Frustration among eleven commuting Pauli strings on four qubits

Each site has a spin ½ with Pauli matrices X, Y, Z, and a string is a product of these. Using the relations among its commuting terms, find the lowest eigenvalue E₀ of
  (a) H = −2Z₁Z₂ − 2Z₁Y₃ + Z₁Z₄ + 2Z₂Y₃ + 3Z₂Z₄ + 3Y₃Z₄ − 2X₁Y₂Z₃Y₄ − 2X₁X₂Z₃X₄ − 2Y₁X₂X₃X₄ − 2Y₁Y₂Z₃X₄ − 2Y₁X₂Z₃Y₄
  (b) H = Z₁X₂ − 2Z₁Z₃ − 2Z₁Z₄ + X₂Z₃ − 2X₂Z₄ − 2Z₃Z₄ − Y₁Y₂Y₃Y₄ + 2Z₁X₂Z₃Z₄ − X₁Y₂Y₃X₄ − Y₁Z₂Y₃X₄ − 2X₁Z₂X₃X₄
  (c) H = −3X₁Z₂ + 3X₁X₃ − 2X₁X₄ + 2Z₂X₃ − 3Z₂X₄ + 2X₃X₄ − 2Y₁X₂Y₃Z₄ − 2Y₁Y₂Z₃Z₄ − 3Z₁X₂Y₃Y₄ + 2Y₁Y₂Y₃Y₄ + 3Z₁Y₂Z₃Y₄
  (d) H = −2Z₁X₂ − 3Z₁Z₃ − 2Z₁X₄ − 5X₂Z₃ + 4X₂X₄ − 4Z₃X₄ − 5Z₁X₂Z₃X₄ − 3X₁Z₂X₃Z₄ + 2Y₁Z₂X₃Y₄ − 5Y₁Y₂X₃Z₄ − 4X₁Y₂X₃Y₄

(a) Give each string the sign that H favours: g₁ = Z₁Z₂, g₂ = Z₁Y₃, g₃ = −Z₁Z₄, g₄ = −Z₂Y₃, g₅ = −Z₂Z₄, g₆ = −Y₃Z₄, g₇ = X₁Y₂Z₃Y₄, g₈ = X₁X₂Z₃X₄, g₉ = Y₁X₂X₃X₄, g₁₀ = Y₁Y₂Z₃X₄, g₁₁ = Y₁X₂Z₃Y₄. With the projectors uₖ = (1 − gₖ)/2,
  H = −23 + 4u₁ + 4u₂ + 2u₃ + 4u₄ + 6u₅ + 6u₆ + 4u₇ + 4u₈ + 4u₉ + 4u₁₀ + 4u₁₁.

Where a product is −1, at least one factor is −1. Among the frustrated products are
  g₁g₂g₄ = (Z₂Y₃)(−Z₂Y₃) = −1, so u₁ + u₂ + u₄ ≥ 1
  g₁g₈g₁₀ = (−Y₁Y₂Z₃X₄)(Y₁Y₂Z₃X₄) = −1, so u₁ + u₈ + u₁₀ ≥ 1
  g₂g₈g₉ = (−Y₁X₂X₃X₄)(Y₁X₂X₃X₄) = −1, so u₂ + u₈ + u₉ ≥ 1
  g₄g₅g₆ = (Y₃Z₄)(−Y₃Z₄) = −1, so u₄ + u₅ + u₆ ≥ 1
  g₅g₁₀g₁₁ = (−Y₁X₂Z₃Y₄)(Y₁X₂Z₃Y₄) = −1, so u₅ + u₁₀ + u₁₁ ≥ 1
  g₆g₉g₁₁ = (−Y₁X₂Z₃Y₄)(Y₁X₂Z₃Y₄) = −1, so u₆ + u₉ + u₁₁ ≥ 1
With weights 2, 2, 2, 2, 2 and 2 they add up to 4u₁ + 4u₂ + 4u₄ + 4u₅ + 4u₆ + 4u₈ + 4u₉ + 4u₁₀ + 4u₁₁ ≥ 12. No coefficient exceeds H's, so E₀ ≥ −23 + 12 = −11.

The strings g₁, g₂, g₃ and g₇ are independent, so some state has g₁ = g₂ = g₃ = g₇ = 1. In it
  g₄ = −g₁g₂ = −1
  g₅ = g₁g₃ = 1
  g₆ = g₂g₃ = 1
  g₈ = g₁g₃g₇ = 1
  g₉ = −g₁g₂g₃g₇ = −1
  g₁₀ = −g₃g₇ = −1
  g₁₁ = g₁g₇ = 1
It pays for g₄, g₉ and g₁₀, and has energy −23 + 4 + 4 + 4 = −11. The bounds meet, so E₀ = −11.

(b) Let g₁ = −Z₁X₂, g₂ = Z₁Z₃, g₃ = Z₁Z₄, g₄ = −X₂Z₃, g₅ = X₂Z₄, g₆ = Z₃Z₄, g₇ = Y₁Y₂Y₃Y₄, g₈ = −Z₁X₂Z₃Z₄, g₉ = X₁Y₂Y₃X₄, g₁₀ = Y₁Z₂Y₃X₄, g₁₁ = X₁Z₂X₃X₄. Then
  H = −17 + 2u₁ + 4u₂ + 4u₃ + 2u₄ + 4u₅ + 4u₆ + 2u₇ + 4u₈ + 2u₉ + 2u₁₀ + 4u₁₁.

Among the frustrated products are
  g₁g₃g₅ = (−X₂Z₄)(X₂Z₄) = −1, so u₁ + u₃ + u₅ ≥ 1
  g₂g₅g₈ = (Z₁X₂Z₃Z₄)(−Z₁X₂Z₃Z₄) = −1, so u₂ + u₅ + u₈ ≥ 1
  g₂g₁₀g₁₁ = (−X₁Z₂X₃X₄)(X₁Z₂X₃X₄) = −1, so u₂ + u₁₀ + u₁₁ ≥ 1
  g₃g₇g₉ = (−X₁Y₂Y₃X₄)(X₁Y₂Y₃X₄) = −1, so u₃ + u₇ + u₉ ≥ 1
With weights 2, 2, 2 and 2 they add up to 2u₁ + 4u₂ + 4u₃ + 4u₅ + 2u₇ + 2u₈ + 2u₉ + 2u₁₀ + 2u₁₁ ≥ 8, so E₀ ≥ −17 + 8 = −9.

The strings g₁, g₂, g₃ and g₇ are independent, so some state has g₁ = g₂ = g₃ = g₇ = 1. In it
  g₄ = g₁g₂ = 1
  g₅ = −g₁g₃ = −1
  g₆ = g₂g₃ = 1
  g₈ = g₁g₂g₃ = 1
  g₉ = −g₃g₇ = −1
  g₁₀ = −g₁g₃g₇ = −1
  g₁₁ = g₁g₂g₃g₇ = 1
It pays for g₅, g₉ and g₁₀, and has energy −17 + 4 + 2 + 2 = −9. The bounds meet, so E₀ = −9.

(c) Let g₁ = X₁Z₂, g₂ = −X₁X₃, g₃ = X₁X₄, g₄ = −Z₂X₃, g₅ = Z₂X₄, g₆ = −X₃X₄, g₇ = Y₁X₂Y₃Z₄, g₈ = Y₁Y₂Z₃Z₄, g₉ = Z₁X₂Y₃Y₄, g₁₀ = −Y₁Y₂Y₃Y₄, g₁₁ = −Z₁Y₂Z₃Y₄. Then
  H = −27 + 6u₁ + 6u₂ + 4u₃ + 4u₄ + 6u₅ + 4u₆ + 4u₇ + 4u₈ + 6u₉ + 4u₁₀ + 6u₁₁.

Among the frustrated products are
  g₁g₉g₁₀ = (Y₁Y₂Y₃Y₄)(−Y₁Y₂Y₃Y₄) = −1, so u₁ + u₉ + u₁₀ ≥ 1
  g₃g₈g₁₁ = (Z₁Y₂Z₃Y₄)(−Z₁Y₂Z₃Y₄) = −1, so u₃ + u₈ + u₁₁ ≥ 1
  g₄g₉g₁₁ = (Z₁Y₂Z₃Y₄)(−Z₁Y₂Z₃Y₄) = −1, so u₄ + u₉ + u₁₁ ≥ 1
With weights 4, 4 and 2 they add up to 4u₁ + 4u₃ + 2u₄ + 4u₈ + 6u₉ + 4u₁₀ + 6u₁₁ ≥ 10, so E₀ ≥ −27 + 10 = −17.

The strings g₁, g₂, g₃ and g₇ are independent, so some state has g₁ = g₂ = g₃ = g₇ = 1. In it
  g₄ = g₁g₂ = 1
  g₅ = g₁g₃ = 1
  g₆ = g₂g₃ = 1
  g₈ = g₁g₂g₇ = 1
  g₉ = g₃g₇ = 1
  g₁₀ = −g₁g₃g₇ = −1
  g₁₁ = −g₁g₂g₃g₇ = −1
It pays for g₁₀ and g₁₁, and has energy −27 + 4 + 6 = −17. The bounds meet, so E₀ = −17.

(d) Let g₁ = Z₁X₂, g₂ = Z₁Z₃, g₃ = Z₁X₄, g₄ = X₂Z₃, g₅ = −X₂X₄, g₆ = Z₃X₄, g₇ = Z₁X₂Z₃X₄, g₈ = X₁Z₂X₃Z₄, g₉ = −Y₁Z₂X₃Y₄, g₁₀ = Y₁Y₂X₃Z₄, g₁₁ = X₁Y₂X₃Y₄. Then
  H = −39 + 4u₁ + 6u₂ + 4u₃ + 10u₄ + 8u₅ + 8u₆ + 10u₇ + 6u₈ + 4u₉ + 10u₁₀ + 8u₁₁.

Among the frustrated products are
  g₃g₁₀g₁₁ = (−X₁Y₂X₃Y₄)(X₁Y₂X₃Y₄) = −1, so u₃ + u₁₀ + u₁₁ ≥ 1
  g₄g₅g₆ = (−Z₃X₄)(Z₃X₄) = −1, so u₄ + u₅ + u₆ ≥ 1
  g₂g₇g₈g₁₁ = (X₂X₄)(X₁Z₂X₃Z₄)(X₁Y₂X₃Y₄) = (−X₁Y₂X₃Y₄)(X₁Y₂X₃Y₄) = −1, so u₂ + u₇ + u₈ + u₁₁ ≥ 1
  g₂g₇g₉g₁₀ = (X₂X₄)(−Y₁Z₂X₃Y₄)(Y₁Y₂X₃Z₄) = (−Y₁Y₂X₃Z₄)(Y₁Y₂X₃Z₄) = −1, so u₂ + u₇ + u₉ + u₁₀ ≥ 1
  g₄g₇g₁₀g₁₁ = (Z₁X₄)(Y₁Y₂X₃Z₄)(X₁Y₂X₃Y₄) = (−X₁Y₂X₃Y₄)(X₁Y₂X₃Y₄) = −1, so u₄ + u₇ + u₁₀ + u₁₁ ≥ 1
With weights 4, 8, 2, 4 and 2 they add up to 6u₂ + 4u₃ + 10u₄ + 8u₅ + 8u₆ + 8u₇ + 2u₈ + 4u₉ + 10u₁₀ + 8u₁₁ ≥ 20, so E₀ ≥ −39 + 20 = −19.

The strings g₁, g₂, g₃ and g₈ are independent, so some state has g₁ = g₂ = g₃ = g₈ = 1. In it
  g₄ = g₁g₂ = 1
  g₅ = −g₁g₃ = −1
  g₆ = g₂g₃ = 1
  g₇ = g₁g₂g₃ = 1
  g₉ = −g₃g₈ = −1
  g₁₀ = g₁g₈ = 1
  g₁₁ = −g₁g₃g₈ = −1
It pays for g₅, g₉ and g₁₁, and has energy −39 + 8 + 4 + 8 = −19. The bounds meet, so E₀ = −19.